Enclosing the natural occupation numbers of NH₂CHCHCH₂

C₃H₆N is the planar all-trans zigzag NH₂–CH–CH–CH₂, numbered 1 to 4 in that order. Its chain bonds lie in the yz plane at ±30° to +y, with the even atoms towards +z, and all its angles are 120°. It has N1–C2 = 1.38, C2–C3 = 1.40, C3–C4 = 1.39, N–H = 1.01 and C–H = 1.09 Å. Ĥ is the Coulomb Hamiltonian of 5 π electrons (26 more are frozen) in 4 orbitals: π₁² π₂² π₃¹ of Hartree–Fock (ROHF) in cc-pVDZ, and the virtual π combination closest to the STO-3G space. Its rounded integrals define a finite-basis problem, not the continuum one. Energies are in mEh, with totals counted from E(ROHF) = −171.486 Eh. The spin-averaged Fock levels are π₁ −490 (61% on N1), π₂ −357 (41% on C3), π₃ −45 (47% on C2) and π₄ 362 (48% on C3). Percentages are uncertified weights of orbitals on atoms and, below, of vectors in excitations i → a of the ROHF determinant (only the largest are listed).

ψ is the lowest of 20 ²A″ states (in Cs), and n₁ ≥ … ≥ n₄ are the eigenvalues of its spin-summed one-electron density matrix. Given sharp floors L under its energy and β under the next level, bound them from the energies E and occupations of trial states φ: Ritz vectors in the Hartree–Fock determinant's Krylov spaces. Bounds are rounded outwards. Widths are taken from the printed bounds; other table entries, intermediate steps and diagnostics use unrounded values.

The margin (±) from Weyl's inequality is rounded up.

The second ²A″ level (60% π₂ → π₃), rounded down, is β = 119. A verified Cholesky factorization of Ĥ − β plus a rank-one term proves that only ψ lies below it (this step needs the whole matrix, and is not timed below). A converged Temple bound gives L ≈ −32.907. By Eckart, the angle between φ and ψ has sin²θ ≤ (E − L)/(β − L). Half of any orbital's occupation is a probability, sin²α, and no measurement separates two states by more than their angle, so α moves by at most θ. By min–max this holds for each n_k.

Krylov 2 lies 3.6194 above L, so θ ≤ arcsin √(3.6194/151.907) ≈ 0.1550. Its n₄ = 0.0596 has α = 0.1735, so ψ's lies between 2 sin²(0.1735 − θ) and 2 sin²(0.1735 + θ), in [0.0006, 0.2082]. Its n₂ = 1.9438 has α = 1.4024, so ψ's lies between 2 sin²(1.4024 − θ) and 2 sin²(1.4024 + θ), in [1.798, 2]. Weyl's inequality with the trace distance gives only n₄ = 0.0596 ± 0.309, which does not even prove it positive. The last column divides by the uncertified true n₄ = 0.0696.
φ | dimension | ms to find φ | E − L | θ ≤ | true θ (uncertified) | n₂ of φ | of ψ | n₄ of φ | of ψ | width/n₄
ROHF | 1 | <0.1 | 32.9 | 0.485 | 0.24 | 2 | [1.566, 2] | 0 | [0, 0.434] | 6.2
Krylov 2 | 2 | 0.3 | 3.62 | 0.155 | 0.092 | 1.9438 | [1.798, 2] | 0.0596 | [0.0006, 0.2082] | 3.0
Krylov 4 | 4 | 0.5 | 0.330 | 0.0467 | 0.040 | 1.9314 | [1.893, 1.962] | 0.0684 | [0.038, 0.107] | 0.99
Krylov 6 | 6 | 0.8 | 0.0528 | 0.0187 | 0.015 | 1.9305 | [1.916, 1.944] | 0.0701 | [0.057, 0.085] | 0.40
Krylov 8 | 8 | 1 | 0.00561 | 0.00608 | 0.0041 | 1.9311 | [1.9265, 1.9355] | 0.0696 | [0.0651, 0.0742] | 0.13

With Krylov 8's θ ≤ 0.00608:
occupation | φ's natural orbital | in φ | α | in ψ
n₁ | 82% π₁ | 1.9981 | 1.5401 | [1.9973, 1.9988]
n₂ | 82% π₂ | 1.9311 | 1.3840 | [1.9265, 1.9355]
n₃ | 99% π₃ | 1.0012 | 0.7860 | [0.989, 1.014]
n₄ | 100% π₄ | 0.0696 | 0.1876 | [0.0651, 0.0742]

Between 0.02 and 1.98, a common rule for choosing active orbitals, lie n₂ to n₄, and provably no others. Lowering L by 0.1 would widen n₄ to [0.051, 0.091], by 1 to [0.022, 0.142] and by 10 to [0, 0.362].

Varying C3–C4, with new orbitals, Krylov 8 gives:
C3–C4 | E − L | β − L | θ ≤ | n₂ of φ | of ψ | n₄ of φ | of ψ
1.20 Å | 0.000242 | 210 | 0.00108 | 1.9535 (π₂) | [1.9528, 1.9542] | 0.0459 (π₄) | [0.0452, 0.0466]
1.39 Å | 0.00561 | 152 | 0.00608 | 1.9311 (π₂) | [1.9265, 1.9355] | 0.0696 (π₄) | [0.0651, 0.0742]
1.50 Å | 0.00846 | 146 | 0.00761 | 1.9301 (π₂) | [1.924, 1.936] | 0.0732 (π₄) | [0.067, 0.080]
1.70 Å | 0.00118 | 155 | 0.00277 | 1.9331 (π₂) | [1.9311, 1.9352] | 0.0703 (π₄) | [0.0682, 0.0724]